Pairing of 7 active spin-½ fermions in an evenly spaced ladder of 4-fold levels: quasi-spin bounds

The model keeps seven levels at ε = 0, 1, 2, 3, 4, 5, 6 (in model units), with room for 2, 2, 2, 2, 2, 2, 2 time-reversed pairs. Of the 7 spin-½ fermions, one in level 2 stays unpaired (seniority 1), and its fixed energy 1 is left out. With p_j pairs in level j, and S₊ = Σ S_j₊ creating a pair in any state,
H = 2 p₂ + 4 p₃ + 6 p₄ + 8 p₅ + 10 p₆ + 12 p₇ − G S₊S₋, G = 2.5.
Bound the lowest energy E in this sector.

Bounds are rounded outwards (lower ones down, upper ones up), and the terms that go into them to the safe side. Gaps come from the printed numbers, unless stated otherwise.

Blocking leaves Ω = 2, 1, 2, 2, 2, 2, 2 places for 3 pairs. The levels are quasi-spins 1, 1/2, 1, 1, 1, 1, 1, with S_j₊S_j₋ = p_j(Ω_j − p_j + 1). The Fermi sea p = (2, 1, 0, 0, 0, 0, 0) gives E ≤ 2 − 2.5·(2·1 + 1·1) = −5.5. The total quasi-spin is ≤ 13/2, so its Casimir gives S₊S₋ ≤ 3·11 = 33 and E ≥ 2 − 2.5·33 = −80.5. The state φ that attains 33 fills each level to 3/13, and has energy (3/13)·82 − 82.5 ≤ −63.5.

Cauchy–Schwarz. With weights w = 0.188, 0.087, 0.163, 0.153, 0.144, 0.136, 0.129 of sum 1, S₊S₋ ≤ Σ S_j₊S_j₋/w_j, so H ≥ Σ f_j(p_j) with convex f_j:
f₁ = −(2.5/0.188) p(3 − p), increments −26.6, 0
f₂ = 2 p − (2.5/0.087) p(2 − p), increments −26.7
f₃ = 4 p − (2.5/0.163) p(3 − p), increments −26.7, 4.0
f₄ = 6 p − (2.5/0.153) p(3 − p), increments −26.7, 6.0
f₅ = 8 p − (2.5/0.144) p(3 − p), increments −26.7, 8.0
f₆ = 10 p − (2.5/0.136) p(3 − p), increments −26.8, 10.0
f₇ = 12 p − (2.5/0.129) p(3 − p), increments −26.8, 12.0
The 3 smallest increments end at −26.7 (next: −26.7) and give p = (0, 1, 0, 0, 0, 1, 1), so E ≥ 0 − 26.74 + 0 + 0 + 0 − 26.77 − 26.76 ≥ −80.3.

Schur complement. The state φ draws 3 of 13 places without replacement, so its energy variance is (3·10/12)·[724/13 − (82/13)²] ≤ 39.764. Orthogonal to φ the quasi-spin is ≤ 11/2, so S₊S₋ ≤ 2·10 and H ≥ 2 − 2.5·20 = −48. With φ's energy rounded down, the lower root of (−63.577 − E)(−48 − E) = 39.764 gives E ≥ −65.81.

Two-level pieces. Write H as a sum of six pieces, each with one step of the spectrum and a share of G, so that E is at least the sum of their minima. With q pairs above level k, a piece is tridiagonal in q, for two quasi-spins that Perron–Frobenius makes maximal.
k | piece | quasi-spins | q | lowest ≥
1 | 2 q − 0.4 S₊S₋ | 1, 11/2 | 1 to 3 | −8.417
2 | 2 q − 0.45 S₊S₋ | 3/2, 5 | 0 to 3 | −10.573
3 | 2 q − 0.5 S₊S₋ | 5/2, 4 | 0 to 3 | −13.186
4 | 2 q − 0.475 S₊S₋ | 7/2, 3 | 0 to 3 | −13.298
5 | 2 q − 0.4 S₊S₋ | 9/2, 2 | 0 to 3 | −11.723
6 | 2 q − 0.275 S₊S₋ | 11/2, 1 | 0 to 2 | −8.435
Piece 1 has diagonal (−3.2, −4.8, −4.8) and off-diagonal −0.4·(√40, √54). Shifted by 8.417, its pivots are 5.22, 2.39, 0.0023 > 0.
Piece 2 has diagonal (−1.35, −4.3, −5.45, −4.8) and off-diagonal −0.45·(√30, √72, √72). Shifted by 10.573, its pivots are 9.22, 5.61, 2.53, 0.0012 > 0.
Piece 6 has diagonal (−7.425, −4.05, 0.425) and off-diagonal −0.275·(√54, √40). Shifted by 8.435, its pivots are 1.01, 0.342, 0.0068 > 0.
Summing all six, E ≥ −65.64.

Barta. No off-diagonal element of H is positive, so E is at least the least local energy Hψ/ψ of any ψ > 0. With the amplitude Π x_j^p_j on each placement of the 3 pairs, Hψ/ψ = Σ 2ε_j p_j − G[3 + (Σ p_j/x_j)(Σ (Ω_j − p_j) x_j)]. For x = 1, 0.9339, 0.8709, 0.8176, 0.7705, 0.7285, 0.6908, the five lowest of the 71 fillings p and the highest are
(0, 0, 0, 0, 0, 1, 2): 34 − 2.5·(3 + 4.26788·8.5804) ≥ −65.051
(0, 0, 0, 0, 0, 2, 1): 32 − 2.5·(3 + 4.19297·8.5427) ≥ −65.049
(2, 1, 0, 0, 0, 0, 0): 2 − 2.5·(3 + 3.07078·7.7566) ≥ −65.048
(0, 0, 0, 2, 1, 0, 0): 20 − 2.5·(3 + 3.74405·8.2848) ≥ −65.047
(0, 0, 1, 2, 0, 0, 0): 16 − 2.5·(3 + 3.59443·8.1844) ≥ −65.046
(1, 0, 0, 0, 0, 0, 2): 24 − 2.5·(3 + 3.895194·8.3089) ≥ −64.412
So E ≥ −65.051.

The projected BCS state (S₁₊ + 0.93 S₂₊ + 0.88 S₃₊ + 0.82 S₄₊ + 0.77 S₅₊ + 0.73 S₆₊ + 0.69 S₇₊)³|blocked⟩/3! has a squared norm of about 92.2, the t³ coefficient of (1 + t)² (1 + 0.8649 t) (1 + 0.7744 t)² (1 + 0.6724 t)² (1 + 0.5929 t)² (1 + 0.5329 t)² (1 + 0.4761 t)². It has ⟨p⟩ ≈ 0.627, 0.280, 0.513, 0.456, 0.410, 0.374, 0.339 and, from unrounded values, Σ 2ε_j⟨p_j⟩ ≤ 16.4435 and ⟨S₊S₋⟩ ≥ 32.50133, so E ≤ 16.4435 − 2.5·32.50133 ≤ −64.809. Barta's least and greatest local energies Hψ/ψ for a converged ψ > 0 (71 components, 20 ms) give −64.811 ≤ E ≤ −64.810, with ⟨p⟩ ≈ 0.627, 0.282, 0.508, 0.458, 0.413, 0.374, 0.339. That upper bound is a gain of 59.31 on the sea, of which this projected state misses 0.0017%.

The column G = 2.5 gives the gap from each lower bound above to −64.810, as a share of that gain. The other two use their own gains, and retuned, unrounded bounds.
method | G = 0.625 | G = 2.5 | G = 10 | time
Casimir | 181% | 26% | 5.9% | <1 ms
Cauchy–Schwarz | 62% | 26% | 21% | 80 ms
Schur | 108% | 1.7% | 0.015% | <1 ms
two-level pieces | 31% | 1.4% | 0.074% | 0.2 s
Barta | 12% | 0.41% | 0.020% | 40 ms